Weighted cluster bounds for the extended Hubbard model on the zigzag ladder at n = 1

Spin-½ electrons move on an infinite one-dimensional lattice. The bonds are of two types:
  α (first neighbours): j–(j+1), with t = 1, V = 0.5
  β (second neighbours): j–(j+2), with t = −0.5, V = 0.25
Each site has four bonds.

  H = Σ_bonds [−t T_ij + V q_i q_j] + Σ_sites (U/2) q_i²,

with T_ij = Σ_σ (c†_iσ c_jσ + h.c.) and q_i = n_i − 1. Here U = 3. There is n = 1 electron per site, and e is the ground-state energy per site. How well do clusters of 2 to 8 sites bound e from below?

Bounds are rounded outwards (lower ones down, upper ones up), and levels are rounded down unless marked “about”. Unless stated otherwise, gaps and percentages come from the printed numbers.

Single bonds. Sharing each site's terms equally among its bonds writes H as a sum of two-site operators h.
  α, 1 per cell: h = −T_12 + 0.5 q_1 q_2 + 0.375(q_1² + q_2²). Its covalent and even ionic singlets form [[0, −2], [−2, 0.25]]. With N = 0 to 4 electrons the lowest levels are 1.25, −0.625, 0.125 − 0.125√257 ≥ −1.8790, −0.625 and 1.25.
  β, 1 per cell: h = 0.5 T_12 + 0.25 q_1 q_2 + 0.375(q_1² + q_2²). Its covalent and even ionic singlets form [[0, 1], [1, 0.5]]. The levels are 1, −0.125, 0.25 − 0.25√17 ≥ −0.7808, −0.125 and 1.
The minima add, so e ≥ −1.879 − 0.7808 = −2.6598.

Upper bounds come from trial states. Uncorrelated sites, filled at random so as to minimize just the on-site terms, have energy 0. A Hartree–Fock state in a doubled cell (local spins up to 0.27, hardly any net spin) gives e ≤ −0.6721. Matrix-product states of bond dimension 16, 40 and 100 give e ≤ −0.7529, −0.7556 and −0.7559. A gap is the distance from a lower bound to −0.7559, relative to the energy 0.7559 gained over the uncorrelated sites.

Anderson's clusters. Averaging a ground state over the lattice's symmetries keeps its energy and gives equivalent terms equal means. So if a cluster operator h has the same total coefficient, for each type of term, as one cell of H − μ Σ q_i, then e = ⟨h⟩, which is at least the lowest level λ of h over all sectors of particle number and Sᶻ. Each bound has its own best μ, and a cluster's means refer to a mixture of the lowest states of h with the right density. The table gives the lower bound on e when each total is shared equally, and when the shares are optimized.
row | sites | shape | bonds | largest sector | equal weights | optimized | gap | seconds
(a) | 0 1 2 | triangle | 2α 1β | 9 | −1.0677 | −1.0677 | 41% | <0.1
(b) | 0 1 2 3 | two triangles | 3α 2β | 36 | −1.0399 | −0.8985 | 19% | 0.1
(c) | 0 1 2 3 4 | three triangles | 4α 3β | 100 | −0.9218 | −0.8248 | 9.1% | 0.2
(d) | 0 1 2 3 4 5 | four triangles | 5α 4β | 400 | −0.9157 | −0.8122 | 7.4% | 0.7
(e) | 0 1 2 3 4 5 6 | five triangles | 6α 5β | 1225 | −0.8682 | −0.7891 | 4.4% | 2
(f) | 0 1 2 3 4 5 6 7 | six triangles | 7α 6β | 4900 | −0.8684 | −0.7849 | 3.8% | 10
Optimized, (c) with 5 sites beats every equal-weight row.

Number the sites as listed, from 1. Row (b) has bonds α 12 23 34, β 13 24. Its optimized weights, at μ = −0.86, round to
  h = −0.5(T_12 + T_34)/2 − 0.5 T_23 + 0.5(T_13 + T_24)/2 + 0.16(q_1² + q_4²)/2 + 1.34(q_2² + q_3²)/2 + 0.29(q_1 q_2 + q_3 q_4)/2 + 0.21 q_2 q_3 + 0.25(q_1 q_3 + q_2 q_4)/2 + 0.86(q_2 + q_3)/2.
With 0, 1, 2, … electrons the lowest levels are about 1.39, 0.17, −0.46, −0.81, −0.902, −0.902, −0.76, 0.90, 3.11. The proved minimum gives e ≥ −0.9024. A separate certificate, not shown, has less rounded coefficients, and its own minimum over all particle numbers gives −0.8985.

Row (c) has bonds α 12 23 34 45, β 13 24 35. Its optimized weights, at μ = −0.94, round to
  h = −0.35(T_12 + T_45)/2 − 0.65(T_23 + T_34)/2 + 0.25(T_13 + T_35)/2 + 0.25 T_24 + 0.05(q_1² + q_5²)/2 + 0.86(q_2² + q_4²)/2 + 0.59 q_3² + 0.05(q_1 q_2 + q_4 q_5)/2 + 0.45(q_2 q_3 + q_3 q_4)/2 + 0.02(q_1 q_3 + q_3 q_5)/2 + 0.23 q_2 q_4 + 0.09(q_1 + q_5)/2 + 0.46(q_2 + q_4)/2 + 0.39 q_3.
The levels are about 1.31, 0.28, −0.46, −0.75, −0.802, −0.828, −0.821, −0.61, −0.20, 1.28, 3.19. The proved minimum gives e ≥ −0.8281. A separate certificate with less rounded coefficients gives −0.8248.

Row (d) has bonds α 12 23 34 45 56, β 13 24 35 46. Its optimized weights, at μ = −1, round to
  h = −0.17(T_12 + T_56)/2 − 0.51(T_23 + T_45)/2 − 0.32 T_34 + 0.19(T_13 + T_46)/2 + 0.31(T_24 + T_35)/2 + 0.03(q_1² + q_6²)/2 + 0.5(q_2² + q_5²)/2 + 0.97(q_3² + q_4²)/2 + 0.07(q_1 q_2 + q_5 q_6)/2 + 0.22(q_2 q_3 + q_4 q_5)/2 + 0.21 q_3 q_4 + 0.09(q_1 q_3 + q_4 q_6)/2 + 0.16(q_2 q_4 + q_3 q_5)/2 + 0.04(q_1 + q_6)/2 + 0.36(q_2 + q_5)/2 + 0.6(q_3 + q_4)/2.
The levels are about 1.25, 0.28, −0.29, −0.59, −0.772, −0.800, −0.812, −0.792, −0.76, −0.35, 0.19, 1.53, 3.25. The proved minimum gives e ≥ −0.8123. A separate certificate with less rounded coefficients gives −0.8122.

Row (e) has bonds α 12 23 34 45 56 67, β 13 24 35 46 57. In its certificate, at μ = −1.01, h is the sum over rows of the coefficient times the average of the operators.
operators | equal share | mean at equal shares (uncertified) | optimized coefficient, rounded
T_ij on α bonds, total −1:
  T_12, T_67 | 1/3 | 1.44 | −0.15
  T_23, T_56 | 1/3 | 1.04 | −0.36
  T_34, T_45 | 1/3 | 1.19 | −0.49
T_ij on β bonds, total 0.5:
  T_13, T_57 | 2/5 | −0.02 | 0.1
  T_24, T_46 | 2/5 | −0.09 | 0.25
  T_35 | 1/5 | −0.04 | 0.15
q_i², total 1.5:
  q_1², q_7² | 2/7 | 0.26 | 0
  q_2², q_6² | 2/7 | 0.34 | 0.37
  q_3², q_5² | 2/7 | 0.31 | 0.7
  q_4² | 1/7 | 0.33 | 0.43
q_i q_j on α bonds, total 0.5:
  q_1 q_2, q_6 q_7 | 1/3 | −0.20 | −0.03
  q_2 q_3, q_5 q_6 | 1/3 | −0.12 | 0.17
  q_3 q_4, q_4 q_5 | 1/3 | −0.14 | 0.36
q_i q_j on β bonds, total 0.25:
  q_1 q_3, q_5 q_7 | 2/5 | −0.03 | −0.03
  q_2 q_4, q_4 q_6 | 2/5 | −0.01 | 0.19
  q_3 q_5 | 1/5 | −0.02 | 0.09
q_i, total 1.01:
  q_1, q_7 | 2/7 | −0.09 | 0.04
  q_2, q_6 | 2/7 | 0.07 | 0.21
  q_3, q_5 | 2/7 | 0.02 | 0.47
  q_4 | 1/7 | 0.02 | 0.29
The levels are about 1.24, 0.34, −0.20, −0.53, −0.71, −0.768, −0.790, −0.789, −0.786, −0.72, −0.57, −0.14, 0.43, 1.67, 3.26. The proved minimum gives e ≥ −0.7903. A separate certificate with less rounded coefficients gives −0.7891. Equal weights let ⟨T_12⟩ exceed ⟨T_23⟩ by 0.40, and the optimum brings both to about 1.17.

Reweighting (e) gains 0.0791, or 70% of its gap at equal weights. By the unrounded bounds of separate runs, reweighting only q_i² gives 17% of that gain, only T_ij gives 10%, only q_i q_j gives 10% and only q_i gives 9%. Reweighting all but q_i² gives 32%, all but T_ij gives 79%, all but q_i q_j gives 97% and all but q_i gives 67%.

The gap 0.0332 of (e) splits among the terms of H by the difference of their uncertified means:
term | coefficient per site | mean in the bound | in the best trial state | part of the gap
T_ij on α bonds | −1 | 1.1663 | 1.1227 | 0.0436
T_ij on β bonds | 0.5 | −0.0339 | −0.0196 | 0.0072
q_i² | 1.5 | 0.3084 | 0.2942 | −0.0213
q_i q_j on α bonds | 0.5 | −0.1301 | −0.1237 | 0.0032
q_i q_j on β bonds | 0.25 | −0.0136 | −0.0116 | 0.0005

Result: −0.7849 ≤ e ≤ −0.7559, a gap of 3.8%. The lower bound comes from row (f), by a separate certificate that is not shown. The best mean-field energy found, −0.6721, is too high by 0.0838 to 0.1128.